Alignment of ³⁵Cl₂ in 500 GW/cm²

Treat ³⁵Cl₂ as a rigid linear rotor with B = 7.162 GHz. A nonresonant laser of 500 GW/cm², polarized linearly, acts on its polarizability anisotropy of 2.6 Å³ (B3LYP/def2-TZVPPD). The coupling is 0.3163 GHz per Å³·GW/cm². In units of B, rounded, with constants dropped and nuclear spin ignored,

H = J² − 57.4 cos²θ,

where θ is the angle between axis and field. The angular momentum J has projection M = 2 on the field. Bound the lowest energy E in this sector, and its ⟨cos²θ⟩. All claims are about this model, not about experiment.

Bounds, including derived ones and the tabulated min U and max U, are rounded outwards (lower ones down, upper ones up). Slacks come from the printed numbers.

Put c = cos θ and write the state's θ dependence as (1 − c²)f(c). Then H takes f to −(1 − c²)f″ + 6cf′ + (6 − 57.4c²)f. Dropping the derivatives gives E ≥ −51.40, from c = −1. The field-free state f = 1 has ⟨c⟩ = 0 and ⟨c²⟩ = 1/7, so E ≤ −2.20.

For f = exp(∫W dc) the local energy is

U = 6 − 57.4c² + 6cW − (1 − c²)(W′ + W²),

and Barta's inequalities put E between its least and greatest values on [−1, 1]. The least is concave in W, so finding a good polynomial W is a convex problem.

W = 7c gives U = −1 − 57.4c² + 49c⁴, with minima −17.81 at c = ±0.77.

W = 9.12c − 3.28c³ gives U = −3.12 − 66.8944c² + 113.4816c⁴ − 70.5856c⁶ + 10.7584c⁸, with minima −16.358 at c = ±0.72 and −16.360 at c = ±1.

W = 11.918c − 10.59c³ + 4.89c⁵ gives U ≈ −5.918 − 84.2427c² + 274.702c⁴ − 427.3394c⁶ + 332.2763c⁸ − 127.4823c¹⁰ + 23.9121c¹², with minima −15.723 at c = ±0.61 and −15.727 at c = ±0.87.

In the table, Ritz's upper bound uses a polynomial f of one degree more than W. Degree 25 gives E ≤ −15.42296539, which is 13.2 below the field-free state's energy. Slack is the distance from min U up to that bound, relative to 13.2. The moments are those of the dual optimum, an uncertified distribution on the lowest points of U.

degree of W | min U | slack | max U | Ritz | ⟨c²⟩ | time
1 | −17.9 | 19% | −1 | −12.1 | 0.606 | 40 ms
3 | −16.36 | 7.1% | −3 | −15.10 | 0.593 | 70 ms
5 | −15.73 | 2.3% | −5.9 | −15.411 | 0.592 | 100 ms
7 | −15.60 | 1.3% | −7.4 | −15.42280 | 0.592 | 200 ms
9 | −15.503 | 0.61% | −9.4 | −15.4229642 | 0.593 | 200 ms
11 | −15.474 | 0.39% | −10.6 | −15.42296539 | 0.593 | 200 ms

The state of degree 25 has ⟨c²⟩ = 0.594. Altogether −15.474 ≤ E ≤ −15.42296539, or about −110.5 GHz for ³⁵Cl₂. Barta's lower bound is closer than Ritz's upper one at degree 1.

E is concave in the coupling x = 57.4 of cos²θ, with slope −⟨cos²θ⟩. Lower bounds on either side (each from its own W), with the Ritz bound at x (rounded up), therefore enclose the slope. W of degree 1 gives E ≥ −1.8 at x = 27.4 and E ≥ −37.2 at 87.4, so (−1.8 + 15.4)/30 ≤ ⟨cos²θ⟩ ≤ (−15.4 + 37.2)/30, or 0.45 ≤ ⟨cos²θ⟩ ≤ 0.73. W of degree 3 gives E ≥ −1 at x = 27.4 and E ≥ −35.5 at 87.4, so (−1 + 15.4)/30 ≤ ⟨cos²θ⟩ ≤ (−15.4 + 35.5)/30, or 0.48 ≤ ⟨cos²θ⟩ ≤ 0.67. W of degree 11 gives E ≥ −9.77 at x = 47.4 and E ≥ −21.59 at 67.4, so (−9.77 + 15.42)/10 ≤ ⟨cos²θ⟩ ≤ (−15.42 + 21.59)/10, or 0.565 ≤ ⟨cos²θ⟩ ≤ 0.617.

Gaps and ratios use the printed bounds unless stated. Intermediate decimals and uncertified values are each rounded from full precision. The final lower bound is the table's at degree 11.